The saturation field of the extended Hubbard model on the tetragonal lattice

Spin-½ electrons move on an infinite three-dimensional lattice. The bond vectors, in the lattice basis, are of two types:
  α (in the layers): (1,0,0), (0,1,0), with t = 1, V = −0.5
  β (between layers): (0,0,1), with t = 0.7, V = −0.35
Each site has six bonds.

  H = Σ_bonds [−t T_ij + V q_i q_j] + Σ_sites (U/2) q_i²,

with T_ij = Σ_σ (c†_iσ c_jσ + h.c.) and q_i = n_i − 1. Here U = 16. There is n = 1 electron per site. A field adds −ω times the total Sᶻ. What is the least ω = ω_c at which the state with all spins up is a ground state?

Bounds are rounded outwards (lower ones down, upper ones up), and Lanczos's values of Δ up; a tiny safety margin can shift even round values. Percentages come from the printed bounds.

A lower bound on ω_c. The polarized state cannot hop, and is an eigenstate of H with energy 0 per site. If one flipped spin changes H by Δ, a dilute gas of them wins for ω < −Δ. Apply S⁻_i, summed over the cells R with phase exp(ik·R) at k = (π, π, π). Lanczos's recursion from this state has the diagonal elements 0, 27341/1660, ≈15.990, ≈15.999, ≈16.012 and squared couplings 19.92, ≈29.048, ≈30.056, ≈28.606. Numbers marked ≈ are rounded from exact fractions, which the later steps use. Two vectors give Δ ≤ −1.1316, and further ones −1.2428, −1.2565 and −1.2581.
A larger basis has every configuration, up to translation, that H reaches in a few steps from a flip within one site. With 129 of them, the lowest Δ is about 0.000 at k = (0, 0, 0), −0.119 at (0, 0, π/2), −0.238 at (0, 0, π), −0.478 at (0, π, 0), −0.731 at (0, π, π), −0.985 at (π, π, 0) and −1.258 at (π, π, π). At k = (π, π, π) the proved bounds are:
steps | configurations | ω_c is at least
1 | 7 | 1.1316
2 | 25 | 1.2429
3 | 63 | 1.2565
4 | 129 | 1.2581
6 | 377 | 1.2583
Going on to 833 configurations adds nothing at this precision.
The flip can also fall apart. A hole at k = (π, π, π) changes H by at most 2.6000, and a distant down electron at k = (0, 0, 0) by at most 2.6000, which together prove nothing.

An upper bound. Spread the terms of one cell of H − ωSᶻ over equivalent places in a cluster operator h, or in several (I, II, …). The whole is then a positive sum of symmetric copies of these, so if all spins up is lowest in each, it is an exact ground state. The table has the least ω for which this was proved, with each type of term's total shared equally and with the shares optimized. In equal sharing, each of several clusters counts once for every symmetric copy that it has per cell. Sites are named by position, so 100 is the site at (1,0,0).
row | sites | bonds | equal weights | optimized | excess over 1.2583 | seconds
(a) | 000 010; 000 001 | 1α; 1β | 5.806 | 4.936 | 292% | <0.1
(b) | 000 001 010 | 1α 1β | 6.080 | 3.829 | 204% | 0.1
(c) | 000 001 010 011 | 2α 2β | 3.629 | 3.629 | 188% | <0.1
(d) | 000 001 010 100 | 2α 1β | 5.241 | 3.063 | 143% | 0.1
(e) | 000 001 010 100 110 | 4α 1β | 3.751 | 2.824 | 124% | 0.3
(f) | 001 010 011 021 111 | 3α 1β | 5.649 | 2.608 | 107% | 0.2
(g) | 000 001 010 011 100 110 | 5α 2β | 3.150 | 2.599 | 107% | 0.7
(h) | 011 101 110 111 121 211 | 4α 1β | 6.428 | 2.303 | 83% | 0.5
(i) | 000 001 010 011 100 101 110 | 6α 3β | 2.945 | 2.509 | 99% | 4
(j) | 011 101 110 111 112 121 211 | 4α 2β | 7.069 | 2.062 | 64% | 2

Row (a), with sites numbered from 1 as listed, has bonds α 12 in I and β 12 in II. At ω = 4.94, take
  h on I = −2 T_12 + 5.926(q_1² + q_2²)/2 − q_1 q_2 − 3.659(Sᶻ_1 + Sᶻ_2)/2.
  h on II = −0.7 T_12 + 2.074(q_1² + q_2²)/2 − 0.35 q_1 q_2 − 1.281(Sᶻ_1 + Sᶻ_2)/2.
All spins up has −1.8295 and −0.6405. With Sᶻ lower by ½, 1, 3/2, … the lowest levels exceed that by about 1.88, 0.002, 3.71, 3.66 on I; 0.66, 0.0008, 1.30, 1.28 on II. So ω_c ≤ 4.94. The table's 4.936 has a separate certificate, not shown, with less rounded coefficients.

Row (b) has bonds α 13, β 12. At ω = 3.83, take
  h = −2 T_13 − 0.7 T_12 + 5.942 q_1² − 0.095 q_2² + 2.153 q_3² − q_1 q_3 − 0.35 q_1 q_2 − 1.915 Sᶻ_1 − 0.368 Sᶻ_2 − 1.547 Sᶻ_3.
All spins up has −1.915. The levels exceed that by about 0.0004, 0.0006, 0.18, 0.46, 3.40, 3.83. So ω_c ≤ 3.83. The table's 3.829 has a separate certificate.

Row (f) has bonds α 13 34 35, β 23. At ω = 2.61, take
  h = −2(T_13 + T_34 + T_35)/3 − 0.7 T_23 + 1.5(q_1² + q_4² + q_5²)/3 + 0.548 q_2² + 5.952 q_3² − (q_1 q_3 + q_3 q_4 + q_3 q_5)/3 − 0.35 q_2 q_3 − 0.962(Sᶻ_1 + Sᶻ_4 + Sᶻ_5)/3 − 0.344 Sᶻ_2 − 1.304 Sᶻ_3.
All spins up has −1.305. The levels exceed that by about 0.38, 0.0004, 0.48, 0.22, 0.74, 0.46, 1.03, 0.72, 2.61, 2.61. So ω_c ≤ 2.61. The table's 2.608 has a separate certificate.

Row (h) has bonds α 14 24 45 46, β 34. At ω = 2.31, take
  h = −2(T_14 + T_24 + T_45 + T_46)/4 − 0.7 T_34 + 1.483(q_1² + q_2² + q_5² + q_6²)/4 + 0.642 q_3² + 5.875 q_4² − (q_1 q_4 + q_2 q_4 + q_4 q_5 + q_4 q_6)/4 − 0.35 q_3 q_4 − 0.823(Sᶻ_1 + Sᶻ_2 + Sᶻ_5 + Sᶻ_6)/4 − 0.334 Sᶻ_3 − 1.153 Sᶻ_4.
All spins up has −1.155. The levels exceed that by about 0.28, 0.001, 0.35, 0.14, 0.51, 0.29, 0.69, 0.46, 0.92, 0.67, 2.34, 2.31. So ω_c ≤ 2.31. The table's 2.303 has a separate certificate.

Row (j) is best, and equal weights reach only 2.945. Result: 1.2583 ≤ ω_c ≤ 2.062. So no larger complex can lie more than 0.8037 per flip below the best of the trial states. The upper bound comes from row (j), by a separate certificate that is not shown.